Closed-walk bounds for the Γ-matrix Kitaev model on the hexagonal pyrochlore lattice, K = (3, 2)

Eight-level systems, each with seven anticommuting Hermitian matrices Γ that square to 1, sit on the infinite hexagonal pyrochlore lattice (corner-sharing tetrahedra on the sites of hexagonal diamond). Its 3D cell has eight sites (A1 to A6, B1, B2), and A2(1,1,0) is A2 shifted by (1,1,0) cells. Each cell's 24 bonds form two symmetry classes:
class 1, K₁ = 3: A1–A2, A1–A2(1,1,0), A1–A3, A1–A3(1,0,0), A2–A3, A2–A3(0,−1,0), A4–A5, A4–A5(0,1,0), A4–A6, A4–A6(1,1,0), A5–A6, A5–A6(1,0,0) (making sheets)
class 2, K₂ = 2: A1–B1(1,0,0), A1–B2, A2–B1(0,−1,0), A2–B2, A3–B1, A3–B2, A4–B1, A4–B2(0,1,1), A5–B1, A5–B2(0,0,1), A6–B1, A6–B2(−1,0,1) (making a connected net)
A site uses a different Γ for each of its bonds in H = Σ K ΓᵢΓⱼ. Bound the ground-state energy per site, e, without assuming a flux sector.

Bounds are rounded outwards (lower ones down, upper ones up). Gaps come from the printed bounds.

Kitaev's mapping turns H into free Majorana fermions with conserved bond signs uᵢⱼ = −uⱼᵢ = ±1. For the best signs, e = −⟨|ε|⟩/2, averaged over the eigenvalues ε of Mᵢⱼ = iKuᵢⱼ. Row sums show |ε| ≤ 16. The moments μₙ = ⟨εⁿ⟩ count closed walks, and odd loops cancel against their reverses. Let w₁, w₂, w₃ be the mean product of iu around these loops, from −1 (π flux) to 1:
w₁: A1–A2–A3–B2, twelve squares a cell
w₂: A1–A3–A2(0,1,0)–A1(0,1,0)–A3(1,1,0)–A2(1,1,0), two hexagons a cell
w₃: A1–A3–B1–A5–A6(1,0,0)–B1(1,0,0), six hexagons a cell
With ΣK² = 44 at A1 and 24 at B1,
  μ₂ = 39
  μ₄ = 2901 + 432w₁
  μ₆ = 256851 + 75816w₁ + 2187w₂ + 1296w₃
  μ₈ = 24684153 + 10738656w₁ + 612360w₂ + 328320w₃ + 2282844v
where −1 ≤ v ≤ 1 averages the 660 further loops a cell that 8 steps can trace.

Cauchy–Schwarz gives e ≥ −√μ₂/2 ≥ −3.1225. An even polynomial that touches t = |ε| from above at 4 and 9 uses more:
  265680 + 26365t² − 230t⁴ + t⁶ − 158184t = (t − 4)²(t − 9)²(205 + 26t + t²) ≥ 0.
Averaging gives 158184⟨|ε|⟩ ≤ 883536 − 23544w₁ + 2187w₂ + 1296w₃, which is at most 910563, at w₁ = −1, w₂ = 1 and w₃ = 1. So e ≥ −303521/105456 > −2.8782.

For a trial sector, take u = 1 along each bond as listed, but −1 on A1–A2(1,1,0), A1–A3, A2–A3, A4–A5(0,1,0), A4–A6, A5–A6(1,0,0), A1–B2, A2–B1(0,−1,0) and A3–B1, repeated in every cell. Then w₁ = −1, w₂ = 1 and w₃ = 1, and this sector has μ₄ = 2469 and μ₆ = 184518. Hölder's inequality gives e ≤ −√(μ₂³/μ₄)/2 ≤ −2.4507, and polynomials under |ε| of degree 8 and 32 give −2.6790 and −2.8091. An uncertified band sum is −2.8157.

Any even polynomial above |ε| on [0, 16] bounds e from below once every loop is given its worst flux. A linear program picks one of each degree, and Sturm's theorem checks it. An entry keeps the bound of an earlier polynomial, of the same or a lower degree, where that is higher. The last two columns describe the uncertified optimum, and like the gap they use the loop relations.
degree | loop types | e ≥ | with loop relations | relative gap to −2.8091 | touches at t | w₁, w₂, w₃
2 | 0 | −3.1225 | −3.1225 | 11% | 6.2 | –
4 | 1 | −3.0423 | −3.0423 | 8.3% | 5.9, 16.0 | −1
6 | 3 | −2.8775 | −2.8775 | 2.4% | 3.9, 8.8 | −1, 1, 1
8 | 43 | −2.8775 | −2.8707 | 2.2% | 3.7, 8.7, 16.0 | −1, 1, 1
10 | 422 | −2.8775 | −2.8426 | 1.2% | 3.1, 7.1, 9.5 | −0.96, 1, 0.98
The 4199 loop relations at degree 10 are among the linear inequalities that follow when two loops' signs fix that of a third.

The best lower bound is the table's entry for degree 10 with loop relations, from a separate polynomial that isn't printed. So −2.8426 ≤ e ≤ −2.8091. At degree 10 with the loop relations, w₁ ≥ −0.26 would force e ≥ −2.8085, so over 63% of those squares have π flux. The 0.0335 between the bounds is too wide for this energy argument to fix the sign of w₂ or w₃.